A donor with three different masses

The masses along x, y and z are 1, 4 and 10. In effective atomic units H = ½p_x² + 0.125p_y² + 0.05p_z² − 1/r. Enclose E, the second level with odd parity under x → −x, even parity under y → −y and odd parity under z → −z, in the 3D continuum.

Bounds are rounded outwards (lower ones down, upper ones up). Gaps and percentages come from the printed numbers.

Lowering every inverse mass to 0.1 leaves a Coulomb level with n = 4, so E ≥ −1/(2·0.1·4²) ≥ −0.31250.

To prove E ≥ ε, show that H − ε has at most one negative eigenvalue. For a share t of the kinetic energy, write H − ε = [t(p² + λ²)/2 − 1/r] + W. The bracket is diagonal in the Sturmians, which are Coulomb functions with the common exponent λ and ⟨1/r⟩ = 1. Its entries are tλn − 1, with n = radial nodes + ℓ + 1, so only the first few are negative. W is a sum of squares ‖Xψ‖². Projecting each Xψ on a few Sturmians can only lower it, and leaves a finite matrix (Bazley–Fox).

Take t = 0.1, λ = 1.55 and ε = −0.12013, so that W = 0.45p_x² + 0.075p_y² + 0.000005. Drop the last term, which is positive. Let c₁ to c₈ be ψ's coefficients on (nℓ, abs(m)) = (3d, 1), (4d, 1), (5d, 1), (5g, 3), (5g, 1), (6d, 1), (6g, 3), (6g, 1). The bracket is nonnegative on all others, and on these it gives
  −0.535c₁² − 0.38c₂² − 0.225c₃² − 0.225c₄² − 0.225c₅² − 0.07c₆² − 0.07c₇² − 0.07c₈².
Projected on n ≤ 5, the term in p_x² adds
  0.8835(c₁ + (17√6/114)c₂ − 0.1149c₃ − (25√2/76)c₄ + 0.5275c₅ − (2√14/133)c₆ − (5√5/76)c₇ + 0.1668c₈)²
  + 0.9361(c₂ + (9√14/119)c₃ + (√3/102)c₄ − (√21/238)c₅ − (4√21/119)c₆ − (5√30/68)c₇ + 0.4567c₈)²
  + 0.6330(c₃ + (√42/108)c₄ − (√6/36)c₅ + (√6/4)c₆ + (√105/54)c₇ − (√15/18)c₈)²
  + 0.3875(c₄ + (√10/10)c₇)²
  + 0.3875(c₅ + (√10/10)c₈)²
  + 0.3488(c₆)²
  + 0.3488(c₇)²
  + 0.3488(c₈)².
The term in p_y² adds
  0.04844(c₁ + (2√6/15)c₂ − (√21/21)c₃ + √2 c₄ + (√14/7)c₅ − (√14/35)c₆ + (√5/5)c₇ + (√35/35)c₈)²
  + 0.04650(c₂ − (√21/14)c₆ + (√30/4)c₇ + (√210/28)c₈)².
The sum has the diagonal 0.397, 0.726, 0.497, 0.453, 0.425, 0.547, 0.608, 0.581. Eliminating c₈ down to c₁ gives the pivots 0.581, 0.550, 0.492, 0.352, 0.300, 0.227, −0.091, 0.069. With only one negative pivot, E ≥ −0.12013.

Now every square is projected on n ≤ N + 1 and ℓ ≤ max ℓ + 1. The upper bound is Rayleigh–Ritz's on n ≤ N, with its own λ, and both are checked in interval arithmetic.
N | max ℓ | functions | λ | t | lower | upper | gap/binding | seconds, given λ
4 | 3 | 2 | 1.5 | 0.099 | −0.121 | −0.061 | 0.66 | 0.07
5 | 4 | 5 | 1.5 | 0.099 | −0.112 | −0.067 | 0.49 | 0.07
7 | 6 | 14 | 1.5 | 0.089 | −0.1008 | −0.0827 | 0.20 | 0.08
9 | 8 | 30 | 1.5 | 0.084 | −0.0947 | −0.0885 | 0.068 | 0.08
12 | 11 | 70 | 1.2 | 0.099 | −0.09208 | −0.09091 | 0.013 | 0.08
16 | 12 | 154 | 1.5 | 0.081 | −0.09165 | −0.09137 | 0.0031 | 0.1
22 | 14 | 336 | 1.5 | 0.081 | −0.091560 | −0.091492 | 7.4e-4 | 0.4
30 | 17 | 672 | 1.2 | 0.099 | −0.091539 | −0.091522 | 1.9e-4 | 1
The binding energy obeys 0.091522 ≤ −E ≤ 0.091539, and relative gaps use its lower end. The earlier lower bounds fall short of the best upper one by 241% (heaviest mass) and 31% (the worked projection).

At N = 16 and ε = −0.09165, W = 0.4595p_x² + 0.0845p_y² + 0.0095p_z² + 0.000525. Without the term in p_x², the bound is −0.30; without p_y², the bound is −0.104; without p_z², the bound is −0.0985.

Keeping only the lowest angular momenta, at N = 16 and the same λ, with t searched afresh:
max ℓ | its weight in ψ at N = 30 (uncertified) | lower | upper
2 | 0.6969 | −0.111 | −0.061
4 | 0.2031 | −0.103 | −0.078
6 | 0.0692 | −0.0964 | −0.0865
8 | 0.0223 | −0.0931 | −0.0898
10 | 0.0064 | −0.09196 | −0.09099

The best Ritz function's moments (uncertified) are ⟨1/r⟩ ≈ 0.183, ⟨x²⟩ ≈ 33.5, ⟨y²⟩ ≈ 5.50, ⟨z²⟩ ≈ 15.8, ⟨p_x²⟩ ≈ 0.101, ⟨p_y²⟩ ≈ 0.0830 and ⟨p_z²⟩ ≈ 0.618.

Other levels, bounded the same way:
sector | level | lower | upper | level − E ≥ | ≤
even in x, even in y, even in z | 1 | −1.50920 | −1.50889 | −1.41768 | −1.41735
even in x, even in y, odd in z | 1 | −0.562604 | −0.562567 | −0.471082 | −0.471028
even in x, odd in y, even in z | 1 | −0.412024 | −0.411986 | −0.320502 | −0.320447
odd in x, even in y, odd in z | 1 | −0.145631 | −0.145618 | −0.054109 | −0.054079

Varying the mass along z:
mass along z | binding at least | at most
3 | 0.059160 | 0.059162
7 | 0.080872 | 0.080882
10 | 0.091522 | 0.091539
14 | 0.10207 | 0.10237